The ground-state spin of Mn₈ as a singly bridged double cubane

Sites 1, 3, 4, 6, 7 are Mn³⁺ (s = 2); sites 2, 5, 8 are Mn²⁺ (s = 5/2). H = Σ J Sᵢ·Sⱼ over 13 bonds (model values, cm⁻¹):
J = 10 on 1–2, 2–3, 2–4, 5–6, 5–7, 6–8, 7–8
J = 6 on 1–3, 1–4, 3–4, 5–8, 6–7
J = 2 on 4–5
Without diagonalizing, which total spin from 1/2 to 35/2 has the least energy E(S)? M is the total Sᶻ.

Bounds are rounded outwards (lower ones down, upper ones up) unless marked “about”. Differences and the percentage come from the printed bounds.

Lieb–Mattis fails on the loop 1–2–3–1, with its 3 antiferromagnetic bonds. A best collinear state turns 2, 5, 8 down and frustrates 1–3, 1–4, 3–4, 5–8, 6–7, for an energy −493.5 + 2×133.5 = −226.5 and |M| = 5/2.

S(A) sums the spins on the sites A, and a ⊗ b → c gives the sizes of two spins and of their sum. In a coupled state Sᵢ acts as gᵢS(A) (projection theorem), with g = 1 at first. Joining A to B adds the energy K times the product S(A)·S(B), where K = Σ J gᵢgⱼ over the bonds between them:
  Align S(5,8) to 5: g = 1/2, inner bonds 6×6.25 = 37.5.
  Align S(6,7) to 4: g = 1/2, inner bonds 6×4 = 24.
  S₁ with S₃, 2 ⊗ 2 → 2: product (6 − 6 − 6)/2 = −3, K = 6, energy −18; g scales by 1/2 and 1/2.
  S(1,3) with S₄, 2 ⊗ 2 → 4: product (20 − 6 − 6)/2 = 4, K = 2×6×(1/2) = 6, energy 24; g scales by 1/2 and 1/2.
  S(1,3,4) with S₂, 4 ⊗ 5/2 → 3/2: product (3.75 − 20 − 8.75)/2 = −12.5, K = 2×10×(1/4) + 10×(1/2) = 10, energy −125; g scales by (20 − 12.5)/3.75 = 2 and −1.
  S(5,8) with S(6,7), 5 ⊗ 4 → 1: product (2 − 30 − 20)/2 = −24, K = 4×10×(1/2)×(1/2) = 10, energy −240; g scales by (30 − 24)/2 = 3 and −2.
  S(1,2,3,4) with S(5,6,7,8), 3/2 ⊗ 1 → 1/2: product (0.75 − 3.75 − 2)/2 = −2.5, K = 2×(3/2) = 3, energy −7.5.
So min E ≤ 37.5 + 2×24 − 18 − 125 − 240 − 7.5 = −305, with S = 1/2. A matrix-product state certifies E(1/2) ≤ −306.58. Any sector with a lower bound above that is out.

Split H − 20M into solvable pieces, whose minima add up to a lower bound. M′ is a piece's own M:
  2 S₂·S(1,3) is least at 5/2 ⊗ 4 → 3/2: 2×(−12.5) = −25
  2 S₂·S(1,3,4) is least at 5/2 ⊗ 6 → 7/2: 2×(−17.5) = −35
  2 S₄·S(2,5) is least at 2 ⊗ 5 → 3: 2×(−12) = −24
  3 S(1,2,3,4)² − 20M′ is least at spin 5/2: 3×8.75 − 20×(5/2) = −23.75
  3 S(5,6,7,8)² − 12M′ is least at spin 1: 3×2 − 12×1 = −6
  4 S(5,8)·S(6,7) − 8M′ is least at 5 ⊗ 4 → 1: 4×(−24) − 8×1 = −104
Bonds in several pieces get their full J: 6 + 2×2 = 10 on 1–2, 2–4; 6 + 4 = 10 on 5–6, 6–8. The pieces' fields total 20 on 1, 2, 3, 4; 12 + 8 = 20 on 5, 6, 7, 8. Subtract the squares' s(s+1) terms, 168.75. The sum is −25 − 35 − 24 − 23.75 − 6 − 104 − 168.75 = −386.5, so at M = S, E(S) ≥ −386.5 + 20S. That reaches −306.58 at S ≈ 4.00, and excludes S ≥ 9/2.

A moment bound minimizes ⟨H⟩ requiring only ⟨O†O⟩ ≥ 0 for spin polynomials O of a given degree (at degree 3, scalars and vectors on connected sites), and that S² acts as S(S+1) in the moments used. Optimality adds two facts about a sector's lowest state: ⟨[H, Sᵢ·Sⱼ×Sₖ]⟩ = 0, and ⟨[O, [H, O]]⟩ ≥ 0 for O = Σ c Sᵢ·Sⱼ. Certified bounds on E(S) (costs are for S = 1/2), with a dash where one wasn't run:
S | multiplets | degree 1 (17 moments, <0.1 s) ≥ | degree 2 (201, 0.1 s) ≥ | + optimality (201, 0.2 s) ≥ | + degree 3 (714, 0.8 s) ≥ | trial ≤
1/2 | 2900 | −342.72 | −306.95 | −306.84 | −306.61 | −306.58
3/2 | 5409 | −342.74 | −306.53 | −306.29 | −305.34 | −305.15
5/2 | 7221 | −340.42 | −303.14 | – | – | –
7/2 | 8170 | −333.21 | −294.61 | – | – | –
The spins not listed are already excluded.

Degree 1 removes none; degree 2 removes S = 3/2, 5/2 and 7/2. E(1/2) is enclosed to 0.03 cm⁻¹ (0.0098% of 306.58). So the ground state has S = 1/2, and not the collinear 5/2. The lowest level of another spin lies between −305.34 + 306.58 = 1.24 and −305.15 + 306.61 = 1.46 cm⁻¹ higher. In H − hM, no higher spin crosses before h = 1.24 cm⁻¹, about 1.3 T at g = 2 (0.9337 cm⁻¹ per tesla).

Uncertified, symmetrized ⟨Sᵢ·Sⱼ⟩ at S = 1/2 in the last relaxation (trial state in brackets), for one bond of each symmetry class: −3.13 (−3.13) on 1–2, −2.99 (−3.00) on 1–3, 1.73 (1.74) on 1–4, −5.89 (−5.90) on 2–4, −4.93 (−4.92) on 4–5, −5.85 (−5.85) on 5–6, 6.18 (6.18) on 5–8, 4.00 (4.00) on 6–7, −6.10 (−6.10) on 6–8.